Making a bootstrap see the offset charge of a loop of three Josephson junctions

Superconducting islands 1 and 2 and the ground, 0, are joined by the junctions 1–0 (area 0.5), 1–2 (area 0.75) and 2–0 (area 2). A junction of the default area, 1, has capacitance C and Josephson energy 0.5, in units of e²/2C. A further capacitance C joins 2–0. H = 4(n − g)ᵀc⁻¹(n − g) + V, where c is the capacitance matrix in units of C, nⱼ = −i ∂/∂φⱼ counts Cooper pairs, with no cut-off, the offset charges are g = (0.5, 0), and
  V = −0.25 cos φ₁ − cos φ₂ − 0.375 cos(φ₁ − φ₂).
Bound the ground energy E₀.

Bounds, including those on the charging energy, ε and the shift, are rounded outwards (lower ones down, upper ones up). Gaps and percentages come from the printed numbers.

Here c = [1.25, −0.75; −0.75, 3.75], so the charging energy at g = 0 is (120n₁² + 48n₁n₂ + 40n₂²)/33. With the offsets it is (120n₁² + 48n₁n₂ + 40n₂² − 120n₁ − 24n₂ + 30)/33. With uⱼ = exp(iφⱼ), n − g has the same commutators as n, so squares alone can't prove more than the ground energy at g = 0. But charges are integers, which makes each of these products P nonnegative:
  n₁(n₁ − 1), n₂(n₂ − 1), (n₁ + n₂)(n₁ + n₂ − 1), (n₁ − n₂)(n₁ − n₂ − 1)

Subtracting
  2.7n₁(n₁ − 1) + 0.1(n₁ + n₂)(n₁ + n₂ − 1)
leaves the charging energy (276n₁² + 414n₁n₂ + 367n₂² − 276n₁ − 207n₂ + 300)/330, which is at least 0.7 for all real n. Its offset can only raise the energy, so E₀ ≥ 0.7 + min ε, where ε is the local energy of any exp F under (276n₁² + 414n₁n₂ + 367n₂²)/330 + V. Take
  F = 0.28 cos φ₁ + 0.47 cos φ₂ + 0.39 cos(φ₁ − φ₂)
  ∂₁F = −0.28 sin φ₁ − 0.39 sin(φ₁ − φ₂)
  ∂₂F = −0.47 sin φ₂ + 0.39 sin(φ₁ − φ₂)
  ε = (−1375396 − 690960 cos φ₁ − 3300896 cos φ₂ + 216384 cos 2φ₁ + 544824 cos(φ₁ + φ₂) − 1233624 cos(φ₁ − φ₂) + 810703 cos 2φ₂ + 150696 cos(2φ₁ − φ₂) + 586560 cos(φ₁ − 2φ₂) + 348309 cos(2φ₁ − 2φ₂))/6600000
A sum of squares proves ε ≥ −0.72, so E₀ ≥ −0.02. On the charge states (0, 0), (0, 1), (1, −1), (1, 0), (1, 1),
  H = [10/11, −0.5, −0.1875, −0.125, 0; −0.5, 46/33, 0, −0.1875, −0.125; −0.1875, 0, 46/33, −0.5, 0; −0.125, −0.1875, −0.5, 10/11, −0.5; 0, −0.125, 0, −0.5, 94/33],
and the vector (0.84, 0.58, 0.59, 1, 0.22) gives E₀ ≤ 0.288.

Level L imposes ⟨O†O⟩ ≥ 0 on products of up to L of V's exponentials, or up to L − 1 and one charge, and ⟨O†PO⟩ ≥ 0 on products of up to L − 1. The duals are checked exactly. The gap is the distance to the best upper bound, relative to the shift E₀(g) − E₀(0) ≈ 0.590.

L | free moments | lower bound without P | with P | gap | seconds
1 | 20 | −0.53 | −0.02 | 0.39 | 0.03
2 | 98 | −0.3910 | 0.1967 | 0.022 | 0.4
3 | 248 | −0.3819 | 0.2074 | 0.0037 | 8

A trial state with all |nⱼ| ≤ 15 gives E₀ ≤ 0.2096. At g = 0, the last bound without P and a similar trial state put E₀(0) in [−0.3819, −0.3806], so the shift lies in [0.5880, 0.5915].

kept at level 2 (selected cases) | lower bound | part of the full gain
no P | −0.3910 | 0%
only ⟨P⟩ ≥ 0 | 0.1108 | 85.4%
only single islands' P | 0.1735 | 96.1%
only P = n₁(n₁ − 1) | 0.1735 | 96.1%
only P = n₂(n₂ − 1) | −0.3910 | 0%
only P = (n₁ + n₂)(n₁ + n₂ − 1) | −0.3368 | 9.2%
everything | 0.1967 | 100%

The last optimum without P has ⟨n⟩ = g, and its least ⟨P⟩ is ⟨n₁(n₁ − 1)⟩ = −0.24, which no integer charge allows.

As the first offset varies:

g₁ | E₀, from level 2 and a trial state
0 | [−0.391, −0.380]
0.1 | [−0.361, −0.348]
0.2 | [−0.269, −0.254]
0.3 | [−0.118, −0.103]
0.4 | [0.073, 0.087]